Effective mass along ∇x from the ground state's density, in a simple cubic lattice with space group Pm3̄n

In the infinite continuum, H = −∇² + (∇²√ρ)/√ρ has ground state √ρ, where

ρ = 1 + 0.2 C₁ − 0.15 C₂
C₁ = cos 2x cos y − cos 2x cos z + cyclic
C₂ = cos 3x cos y + cos 3x cos z + cyclic

For small k along ∇x the lowest band is φ|k|². Bound φ = m/m*, which is also a mean-field condensate's superfluid fraction at this density. “+ cyclic” adds the two images, under x → y → z → x, of all the terms before it in its sum.

Bounds and percentage ranges are rounded outwards (lower limits down, upper ones up). Percentages come from the printed numbers.

For periodic u, the state √ρ exp(iκ(x + u)) has energy κ²J, where J = ⟨ρ|∇(x + u)|²⟩ is a mean over the cell. The best u is exact to order κ², so φ = min J. Subdividing the cell proves 0.09 ≤ ρ ≤ 2.11, so φ ≥ 0.09. By Cauchy–Schwarz, any conserved current also gives a lower bound. A uniform one gives φ ≥ 1/⟨1/ρ⟩ ≥ 0.89, and straight streamlines (Leggett) the mean of each line's harmonic mean, φ ≥ 0.93. At fixed x, ρ averages to 1, so no u(x) improves on φ ≤ 1.

Any u has a residual r = ∇·ρ∇(x + u), and correcting it would lower J by exactly ⟨r (−∇·ρ∇)⁻¹ r⟩. Replacing ρ there by its extremes puts the minimum between J − R/0.09 and J − R/2.11, where R = ⟨r (−∇²)⁻¹ r⟩. These 25 waves are needed, with −∇²f = tf:

wave | t | mean square
f₁ = sin 2x cos y − sin 2x cos z | 5 | 1/2
f₂ = sin x cos 2y − sin x cos 2z | 5 | 1/2
f₃ = sin 3x cos y + sin 3x cos z | 10 | 1/2
f₄ = sin x cos 3y + sin x cos 3z | 10 | 1/2
f₅ = sin x cos y + sin x cos z | 2 | 1/2
f₆ = sin 2x cos y cos z | 6 | 1/8
f₇ = sin x cos 2y cos z + sin x cos y cos 2z | 6 | 1/4
f₈ = sin 2x cos 2y + sin 2x cos 2z | 8 | 1/2
f₉ = sin 2x cos 2y cos z − sin 2x cos y cos 2z | 9 | 1/4
f₁₀ = sin x cos 3y cos z − sin x cos y cos 3z | 11 | 1/4
f₁₁ = sin 2x cos 2y cos 2z | 12 | 1/8
f₁₂ = sin 3x cos 2y − sin 3x cos 2z | 13 | 1/2
f₁₃ = sin 2x cos 3y − sin 2x cos 3z | 13 | 1/2
f₁₄ = sin 3x cos 2y cos z + sin 3x cos y cos 2z | 14 | 1/4
f₁₅ = sin 2x cos 3y cos z + sin 2x cos y cos 3z | 14 | 1/4
f₁₆ = sin 4x | 16 | 1/2
f₁₇ = sin 2x cos 3y cos 2z − sin 2x cos 2y cos 3z | 17 | 1/4
f₁₈ = sin x cos 4y − sin x cos 4z | 17 | 1/2
f₁₉ = sin 4x cos y cos z | 18 | 1/8
f₂₀ = sin 3x cos 3y + sin 3x cos 3z | 18 | 1/2
f₂₁ = sin 3x cos 3y cos z − sin 3x cos y cos 3z | 19 | 1/4
f₂₂ = sin 4x cos 2y + sin 4x cos 2z | 20 | 1/2
f₂₃ = sin 2x cos 4y cos z − sin 2x cos y cos 4z | 21 | 1/4
f₂₄ = sin 3x cos 4y − sin 3x cos 4z | 25 | 1/2
f₂₅ = sin 5x cos 2y − sin 5x cos 2z | 29 | 1/2

∇x·∇C₁ = −2 f₁ + f₂ and ∇x·∇C₂ = −3 f₃ − f₄. So u = 0 has r = −0.4 f₁ + 0.2 f₂ + 0.45 f₃ + 0.15 f₄ and R = 0.4²×(1/2)/5 + 0.2²×(1/2)/5 + 0.45²×(1/2)/10 + 0.15²×(1/2)/10 ≈ 0.03125, giving 0.652 ≤ φ ≤ 0.986, which gains nothing from below. Next vary u in f₁.

−∇·(C₁∇f₁) = −(5/4) f₃ − (5/4) f₄ − (1/4) f₅ + 3 f₆ + (3/2) f₇ − 2 f₈ − 6 f₁₁ + (7/2) f₁₄ + (7/2) f₁₅ + 4 f₁₆ − 9 f₁₉ − (9/4) f₂₀ + (5/2) f₂₂
−∇·(C₂∇f₁) = f₉ − (3/2) f₁₀ + f₁₂ − 2 f₁₃ − 3 f₁₇ + (3/2) f₁₈ − (7/2) f₂₁ + 4 f₂₃ + (5/2) f₂₄ + 3 f₂₅

With coefficient c₁, J = 1 + 0.4 c₁ + 2.5 c₁². Near its minimum, u = −0.08 f₁ has J ≈ 0.984 and
r = 0.2 f₂ + 0.43 f₃ + 0.13 f₄ − 0.004 f₅ + 0.048 f₆ + 0.024 f₇ − 0.032 f₈ − 0.012 f₉ + 0.018 f₁₀ − 0.096 f₁₁ − 0.012 f₁₂ + 0.024 f₁₃ + 0.056 f₁₄ + 0.056 f₁₅ + 0.064 f₁₆ + 0.036 f₁₇ − 0.018 f₁₈ − 0.144 f₁₉ − 0.036 f₂₀ + 0.042 f₂₁ + 0.04 f₂₂ − 0.048 f₂₃ − 0.03 f₂₄ − 0.036 f₂₅.
Then R ≈ 0.0149 (its largest parts being 62% from f₃, 27% from f₂ and 5.7% from f₄), so 0.81 ≤ φ ≤ 0.98. The best u has the symmetry of ∇x·∇ρ, and all such waves up to a cutoff give:

symmetrized waves in u | J ≤ | φ ≥ | φ ≤ | width/(1 − φ) | time
10 with t ≤ 10 | 0.971 | 0.952 | 0.970 | 57% | 1 ms
24 with t ≤ 18 | 0.9692 | 0.9627 | 0.9689 | 20% | 1 ms
53 with t ≤ 33 | 0.9687 | 0.9668 | 0.9686 | 5.7% | 3 ms
118 with t ≤ 54 | 0.96848 | 0.96828 | 0.96847 | 0.60% | 3 ms
260 with t ≤ 96 | 0.968456 | 0.968434 | 0.968455 | 0.067% | 7 ms
468 with t ≤ 142 | 0.9684525 | 0.9684472 | 0.9684523 | 0.016% | 33 ms

So 1.0325753 ≤ m*/m ≤ 1.0325809. Second order in ρ − 1 gives 1 − 0.03125, which is provably too high, by 0.94% to 0.96% of 1 − φ.

Changing the modulation gives:

ρ | second order | certified φ
1 + 0.1 C₁ − 0.075 C₂ | 0.9922 | [0.9922, 0.9923]
1 − 0.1 C₁ + 0.075 C₂ | 0.9922 | [0.9918, 0.9919]
1 − 0.15 C₂ | 0.9888 | [0.9883, 0.9884]
1 + 0.2 C₁ | 0.9800 | [0.9787, 0.9788]